Cutting a 12-site piece of the triangular lattice into fragments: lower bounds in the attractive Hubbard model

The sites, with one orbital each, lie on a triangular grid:

 1   2   3   4   5
   6   7       8
 9  10  11
  12

The 19 nearest-neighbour bonds are 1–2–3–4–5, 6–7, 9–10–11, 1–6, 2–6, 2–7, 3–7, 4–8, 5–8, 6–9, 6–10, 7–10, 7–11, 9–12 and 10–12. The Hamiltonian is H = −t Σ hᵢⱼ + Σ εᵢnᵢ + U Σ nᵢ↑nᵢ↓, where hᵢⱼ = Σσ (c†ᵢσ cⱼσ + h.c.) hops along a bond. Here t = −1 and U = −2, so energies are in units of |t|. The site energy εᵢ is 3 on site 10, and 0 elsewhere.

We bound E₀, the lowest energy of this finite lattice model with 12 electrons, using interacting pieces of at most six sites.

Bounds are rounded outwards (lower ones down, upper ones up). Gaps and percentages come from the printed numbers.

From above, the best determinant found gives −22.205 and a Lanczos vector of spin 0 over 853,776 determinants gives E₀ ≤ −22.812, with a hopping energy of −14.6. For a lower bound, put xᵢ = nᵢ − 1 and qᵢ = xᵢ²/2. Since Σxᵢ = 0, the on-site terms equal −2Σqᵢ + 3x₁₀ + 3, and any multiple μΣxᵢ can be subtracted. If H is cut into pieces, E₀ is at least the sum of their lowest eigenvalues, each taken over all electron numbers N and spins S (Anderson's bound).

Start with the stars (a site and its neighbours). A piece that lies inside a larger one is dropped. Each term is shared equally among those of the six pieces that contain it. Here μ = 0, which leaves a constant of 3.

piece | how many | N, S | energy ≥
0.5(h₁₂ + h₁₆) + (1/3)(h₂₃ + h₂₆ + h₃₇) + 0.25(h₂₇ + h₆₇) − q₁ − 0.5(q₂ + q₃ + q₆) − 0.4q₇ | 1 | 6, 0 | −3.529
0.5(h₁₂ + h₁₆ + h₆₉ + h₉,₁₀) + (1/3)(h₂₆ + h₆,₁₀ + h₇,₁₀) + 0.25(h₂₇ + h₆₇) − (q₁ + q₉) − 0.5(q₂ + q₆) − 0.4q₇ − (2/3)q₁₀ + x₁₀ | 1 | 6, 0 | −5.123
(1/3)(h₂₃ + h₃₇) + 0.25h₂₇ + 0.5h₃₄ − 0.5(q₂ + q₃) − q₄ − 0.4q₇ | 1 | 4, 0 | −2.508
(1/3)(h₂₃ + h₂₆ + h₃₇ + h₆,₁₀ + h₇,₁₀) + 0.25(h₂₇ + h₆₇) + 0.5(h₇,₁₁ + h₁₀,₁₁) − 0.5(q₂ + q₃ + q₆) − 0.4q₇ − (2/3)q₁₀ − q₁₁ + x₁₀ | 1 | 6, 0 | −4.609
(1/2)h₃₄ + h₄₅ + h₄₈ + h₅₈ − (1/2)q₃ − q₄ − 2(q₅ + q₈) | 1 | 4, 0 | −5.977
0.25h₆₇ + 0.5(h₆₉ + h₇,₁₁ + h₉,₁₀ + h₁₀,₁₁) + (1/3)(h₆,₁₀ + h₇,₁₀) + h₉,₁₂ + h₁₀,₁₂ − 0.5q₆ − 0.4q₇ − (q₉ + q₁₁) − (2/3)q₁₀ − 2q₁₂ + x₁₀ | 1 | 6, 0 | −6.772

So E₀ ≥ 3 − 3.529 − 5.123 − 2.508 − 4.609 − 5.977 − 6.772 = −25.518. The pieces' ground states disagree: ⟨h₆,₁₀⟩ is −0.75 in {2, 3, 6, 7, 10, 11} but 0.47 in {6, 7, 9, 10, 11, 12} (the symmetry-averaged trial state has −0.28), and ⟨q₃⟩ is 0.300 in {2, 3, 4, 7} but 0.435 in {3, 4, 5, 8} (the trial state has 0.323). Moving a little of a term to the piece where it contributes the higher energy raises the sum.

The next table tunes the shares, then adds a free-electron piece that spans the whole graph (its minimum is −Σ|one-electron levels|), and then lets overlapping pieces trade terms Sᵢ·Sⱼ, xᵢxⱼ and longer hops that cancel in the sum. Each entry has its own tuned μ.

pieces | how many | sites in each | equal | tuned | free piece | trades | gap/hopping energy | seconds
bonds | 19 | 2 | −41.963 | −41.471 | −25.895 | −25.895 | 21% | 2.4
stars | 6 | 4–6 | −25.341 | −23.546 | −23.496 | −23.280 | 3.2% | 19
connected triples | 34 | 3 | −32.001 | −26.867 | −24.617 | −24.520 | 12% | 8.8
connected sets of four | 59 | 4 | −31.053 | −24.153 | −23.887 | −23.708 | 6.1% | 93

For the stars, the three steps remove 71%, 2% and 9% of the equal shares' gap.

Here is a whole certificate on the stars, with the shares from the column “free piece” rounded. Here μ = −0.23, which leaves a constant of 3. A piece's slack is its mean in the trial state less its bound.

piece | copies | N, S | energy ≥ | slack
0.45h₁₂ + 0.18h₁₆ + 0.31h₂₃ + 0.33h₂₆ + 0.26h₂₇ + 0.03h₃₇ + 0.11h₆₇ − 0.69q₁ − 1.46q₂ − 0.15q₃ − 0.3q₆ + 0.07q₇ + 0.03x₁ − 0.08x₂ − 0.03x₃ + 0.08x₆ + 0.01x₇ | 1 | 6, 0 | −2.387 | 0.082
0.36h₁₂ + 0.62h₁₆ + 0.41h₂₆ + 0.17h₂₇ + 0.25h₆₇ + 0.27h₆₉ + 0.08h₆,₁₀ + 0.01h₇,₁₀ − 0.01h₉,₁₀ − 1.31q₁ − 0.47q₂ − 1.91q₆ + 0.05q₇ + 0.01(q₉ + q₁₀) + 0.14x₁ + 0.11x₂ + 0.12x₆ − 0.03x₇ − 0.05x₉ + 0.01x₁₀ | 1 | 6, 0 | −3.148 | 0.112
0.25(h₂₃ + h₃₄ + h₃₇) + 0.04h₂₇ − 1.54q₃ + 0.04(x₂ + x₇) + 0.11x₃ − 0.05x₄ | 1 | tie, 4 to 6 electrons | −1.353 | 0.127
0.14h₂₃ + 0.03h₂₆ + 0.31h₂₇ + 0.44h₃₇ + 0.33h₆₇ + 0.18h₆,₁₀ + 0.48h₇,₁₀ + 0.73h₇,₁₁ + 0.51h₁₀,₁₁ − 0.07q₂ − 0.39q₃ + 0.05q₆ − 2.16q₇ − 0.75q₁₀ − 1.57q₁₁ + 0.08x₂ + 0.11x₃ + 0.07x₇ + 0.78x₁₀ + 0.09x₁₁ | 1 | 4, 0 | −4.666 | 0.126
0.5h₃₄ + 0.91(h₄₅ + h₄₈) + 0.96h₅₈ + 0.08q₃ − 2(q₄ + q₅ + q₈) − 0.15x₃ + 0.24x₄ + 0.19(x₅ + x₈) | 1 | 4, 0 | −5.541 | 0.043
0.05h₆₇ + 0.52h₆₉ + 0.46h₆,₁₀ + 0.26h₇,₁₀ + 0.12h₇,₁₁ + 0.77h₉,₁₀ + 0.87h₉,₁₂ + 0.28h₁₀,₁₁ + 0.79h₁₀,₁₂ + 0.16q₆ + 0.04q₇ − 2.01q₉ − 1.26q₁₀ − 0.43q₁₁ − 2q₁₂ − 0.03x₆ + 0.04x₇ + 0.21x₉ + 1.46x₁₀ + 0.06x₁₁ + 0.17x₁₂ | 1 | 6, 0 | −5.781 | 0.081
0.19h₁₂ + 0.2h₁₆ + 0.3h₂₃ + 0.23h₂₆ + 0.22h₂₇ + 0.25(h₃₄ + h₇,₁₀) + 0.28(h₃₇ + h₆,₁₀) + 0.09(h₄₅ + h₄₈) + 0.04h₅₈ + 0.26h₆₇ + 0.21(h₆₉ + h₁₀,₁₁ + h₁₀,₁₂) + 0.15h₇,₁₁ + 0.24h₉,₁₀ + 0.13h₉,₁₂ + 0.06(x₁ + x₆ + x₁₂) + 0.08(x₂ + x₁₁) + 0.19x₃ + 0.04(x₄ + x₅ + x₈) + 0.1x₇ + 0.07x₉ + 0.98x₁₀ | 1 | free | −3.648 | 0.140

So E₀ ≥ 3 − 2.387 − 3.148 − 1.353 − 4.666 − 5.541 − 5.781 − 3.648 = −23.524. The slacks add up to 0.711, which is this certificate's gap up to rounding, and 20% of that lies in the free piece. The best entry in the table of all the cuts gives −23.280 ≤ E₀ ≤ −22.812.